Partition function of an Ising spin glass on the complete bipartite graph K(4,4)

Spins σ = ±1 on sites a to h have H = −ΣJσσ′ over 16 bonds.
J = 1: ag, ah, dh
J = −1: be, cf, cg, ch, dg
J = 2: ae, af, bf, bg, bh, de, df
J = −2: ce
Bound ln Z at kT = 3.

Bounds are rounded outwards (lower ones down, upper ones up), and the gaps between them come from the printed numbers.

As a trial state, keep only the tree af, bf, bg, bh, ce, de, df. Correlations multiply along it, with t₁ = tanh(1/3) = 0.3215 and t₂ = tanh(2/3) = 0.5828, so the other bonds' J⟨σσ⟩ are: ae via fd, 2t₂³; ag via fb, t₂³; ah via fb, t₂³; be via fd, −t₂³; cf via ed, t₂³; cg via edfb, t₂⁵; ch via edfb, t₂⁵; dg via fb, −t₂³; dh via fb, t₂³. Gibbs–Bogoliubov adds (4t₂³ + 2t₂⁵)/T to 8 ln 2 + 7 ln cosh(2/3), so ln Z ≥ 7.306. Retuning the tree's correlations gives 7.708, with af moving most, to 0.94.

If a random tree contains each bond with probability ρ, then H is the mean of tree models with couplings J/ρ, and convexity bounds ln Z from above. With the three trees
af, be, bf, cf, cg, df, dh
af, ag, ah, bh, ch, de, df
ae, bf, bg, bh, ce, de, dg
equally likely, ln Z ≤ 8 ln 2 + ln cosh(2) + 6 ln cosh(1) ≤ 9.473. Weighting all spanning trees by Π|J| makes ρ = |J| times the effective resistance: it runs from 3/10 on be to 277/500 on bg. The unrounded values give 9.399.

Any n sites can hold Σρ ≤ n − 1, and within that limit the best ρ evens out |J|/ρ. The densest part is the whole graph, with Σ|J| = 24 for seven tree bonds. So ln Z ≤ 8 ln 2 + 7 ln cosh(8/7) ≤ 9.372, whatever the signs.

Splitting Z by the relative signs of some spins merges them into one, which feels the sum of their fields. Each line bounds one branch's ln Z with its own best ρ, after any constant ΣJσσ′/T among the merged spins.
b = d: field e + 4f + g + 3h; 7 ln 2 + ln cosh(4/3) + 4 ln cosh(13/12) + ln cosh(1) ≤ 7.988
b = −d: field −3e + 3g + h; 7 ln 2 + 6 ln cosh(1) ≤ 7.455
b = d = a: field 3e + 6f + 2g + 4h; 6 ln 2 + ln cosh(2) + ln cosh(4/3) + 2 ln cosh(7/6) + ln cosh(1) ≤ 7.7572
b = d = −a: field −e + 2f + 2h; 6 ln 2 + 4 ln cosh(3/4) + ln cosh(1/3) ≤ 5.2466
b = −d = a: field −e + 2f + 4g + 2h; 6 ln 2 + ln cosh(4/3) + 4 ln cosh(5/6) ≤ 6.1191
b = −d = −a: field −5e − 2f + 2g; 6 ln 2 + ln cosh(5/3) + 3 ln cosh(8/9) + ln cosh(1/3) ≤ 6.2778
b = d = a = c: field e + 5f + g + 3h; 5 ln 2 + ln cosh(5/3) + ln cosh(1) + 2 ln cosh(1/3) ≤ 5.0173
b = d = a = −c: field 5e + 7f + 3g + 5h; 5 ln 2 + ln cosh(7/3) + 2 ln cosh(5/3) + ln cosh(1) ≤ 7.5663
b = d = −a = c: field −3e + f − g + h; 5 ln 2 + ln cosh(1) + 3 ln cosh(1/3) ≤ 4.0632
b = d = −a = −c: field e + 3f + g + 3h; 5 ln 2 + 2 ln cosh(1) + 2 ln cosh(1/3) ≤ 4.4425
b = −d = a = c: field −3e + f + 3g + h; 5 ln 2 + 2 ln cosh(1) + 2 ln cosh(1/3) ≤ 4.4425
b = −d = a = −c: field e + 3f + 5g + 3h; 5 ln 2 + ln cosh(5/3) + 2 ln cosh(1) + ln cosh(1/3) ≤ 5.3965
b = −d = −a = c: field −7e − 3f + g − h; 5 ln 2 + ln cosh(7/3) + ln cosh(1) + 2 ln cosh(1/3) ≤ 5.6582
b = −d = −a = −c: field −3e − f + 3g + h; 5 ln 2 + 2 ln cosh(1) + 2 ln cosh(1/3) ≤ 4.4425
The table sums Z over the branches, giving each its own retuned tree for the lower bound. The spins are picked greedily for the upper bound, in an untimed search. Gaps are relative to ln Z − 8 ln 2, which by enumeration is 2.429.
spins merged | ln Z ≥ | ln Z ≤ | gap | time
bd | 7.867 | 8.450 | 24% | 0.08 s
bda | 7.934 | 8.165 | 9.5% | 0.1 s
bdac | 7.973 | 7.974 | 0.041% | 0.02 s

Of 36 rings of 4 bonds, 16 are frustrated. Enumeration gives the levels −20 (×2), −14 (×2), −12 (×4), −10 (×12), … and ln Z = 7.974. Bethe's choice ρ = 1 gives 7.641, which the bounds already show to be too low. At other temperatures, without branching, ln Z is bounded as follows.
T | tree ≥ | exact | reweighted ≤
12 | 5.64 | 5.69 | 5.83
6 | 5.95 | 6.12 | 6.64
3/2 | 14.05 | 14.06 | 16.77
3/4 | 27.36 | 27.36 | 32.70